The transverse-field Ising model on a ring of 4 linked triangles, at Γ = 1

With Pauli matrices on 12 sites, H = C − Γ Σ Xᵢ and C = Σ J ZᵢZⱼ over 16 bonds:
J = 1 on 2–3, 5–6, 8–9, 11–12
J = −1 on 1–2, 1–3, 1–12, 3–4, 4–5, 4–6, 6–7, 7–8, 7–9, 9–10, 10–11, 10–12
Bound the lowest energy E₀.

Bounds are rounded outwards (lower ones down, upper ones up), and the values g(b) are rounded down before they are summed. Errors come from the printed bounds.

C is least, −8, in 82 configurations, such as all up, which frustrates 2–3, 5–6, 8–9, 11–12. So −8 − 12×1 = −20 ≤ E₀ ≤ −12, the energy with every X = 1. Give each site half of its bonds' energy, of size at most ½Σ|J|. Xᵢ anticommutes with that, so E₀ ≥ −4×√(1² + 1²) − 8×√(1² + 1.5²) ≥ −20.080. That ignores frustration. Sharing out only 0.4C, and bounding the rest by C's minimum, E₀ ≥ −0.6×8 − 4×√(1² + 0.4²) − 8×√(1² + 0.6²) ≥ −18.438.

No off-diagonal element is positive, so E₀ ≥ min Hψ/ψ over configurations, for any ψ > 0 (Barta). Take ψ = r^(C/2) with r = 0.695. If flipping site i raises C by 2bᵢ, then Hψ/ψ = Σ g(bᵢ) with g(b) = −b/2 − 0.695ᵇ, which is at least −1.836 at b = 3, −1.484 at 2, −1.195 at 1, −1 at 0, −0.939 at −1, −1.071 at −2, −1.479 at −3. The worst configuration at each value of C:
C | configurations | down spins of the worst | Hψ/ψ
−8 | 82 | {} | 4g(3) + 4g(1) + 4g(0) ≥ −16.124
−6 | 320 | {1,2} | 3g(3) + g(2) + 3g(1) + 3g(0) + 2g(−1) ≥ −15.455
−4 | 596 | {1,3,4,5,6,8} | 4g(3) + 4g(0) + 4g(−1) ≥ −15.1
−2 | 768 | {1} | 3g(3) + 2g(1) + 3g(0) + 2g(−1) + g(−2) + g(−3) ≥ −15.326
0 | 766 | {1,4,5} | 2g(3) + g(2) + 2g(1) + 2g(0) + 2g(−1) + g(−2) + 2g(−3) ≥ −15.453
2 | 640 | {3,4,7} | g(3) + g(2) + 3g(1) + g(0) + 2g(−1) + 2g(−2) + 2g(−3) ≥ −14.883
4 | 472 | {1,4} | 2g(3) + g(1) + 2g(0) + 2g(−1) + 2g(−2) + 3g(−3) ≥ −15.324
6 | 256 | {1,4,7,8} | g(3) + g(2) + g(1) + g(0) + 2g(−1) + 2g(−2) + 4g(−3) ≥ −15.451
8 | 110 | {3,4,7,10} | g(2) + 2g(1) + 2g(−1) + 3g(−2) + 4g(−3) ≥ −14.881
10 | 64 | {1,4,7} | g(3) + g(0) + 2g(−1) + 3g(−2) + 5g(−3) ≥ −15.322
12 | 20 | {1,2,4,7,10} | g(2) + 2g(−1) + 3g(−2) + 6g(−3) ≥ −15.449
16 | 2 | {1,4,7,10} | 4g(−2) + 8g(−3) ≥ −16.116
So Barta's bound is E₀ ≥ −16.124.

The eigenvector certifies −14.96927 ≤ E₀ ≤ −14.96926. It has mean X ≈ 0.81, and weight ≈ 0.30 on the 82 minima of C. Optimized Barta and Rayleigh bounds, with sizes counted after symmetry, and errors from that upper end relative to the 2.96926 that it gains below −12:
  log ψ ∝ C (1 parameter): −16.123 (39%) and −14.854 (3.9%)
  a weight per bond (4 parameters): −15.685 (24%) and −14.889 (2.7%)
  + ZᵢZⱼ at distance 2 (8 parameters, 0.1 s): −15.264 (9.9%) and −14.957 (0.41%)
  + all ZᵢZⱼ (18 parameters): −15.139 (5.7%) and −14.9660 (0.11%)
  + any function of each bᵢ (20 parameters, 0.2 s): −15.091 (4.1%) and −14.9677 (0.053%)
Minimizing ⟨H⟩ subject only to ⟨O†O⟩ ≥ 0 needs no enumeration. It gives −15.369 (13%; 57 moments) with O spanned by 1 and single Paulis, −15.369 (13%; 122 moments) with bond ZZ too and −14.988 (0.63%; 796 moments, 0.8 s) with all bond strings.

The two simple lower bounds at other fields, each retuned, with wC shared out among the sites and the rest bounded by C's minimum:
Γ | w | anticommutation ≥ | r | Barta ≥ | E₀ ≤
0.25 | 0.1 | −10.61 | 0.46 | −9.56 | −9.16
3 | 1 | −39.49 | 0.86 | −37.96 | −37.18
10 | 1 | −121.10 | 0.9525 | −120.67 | −120.38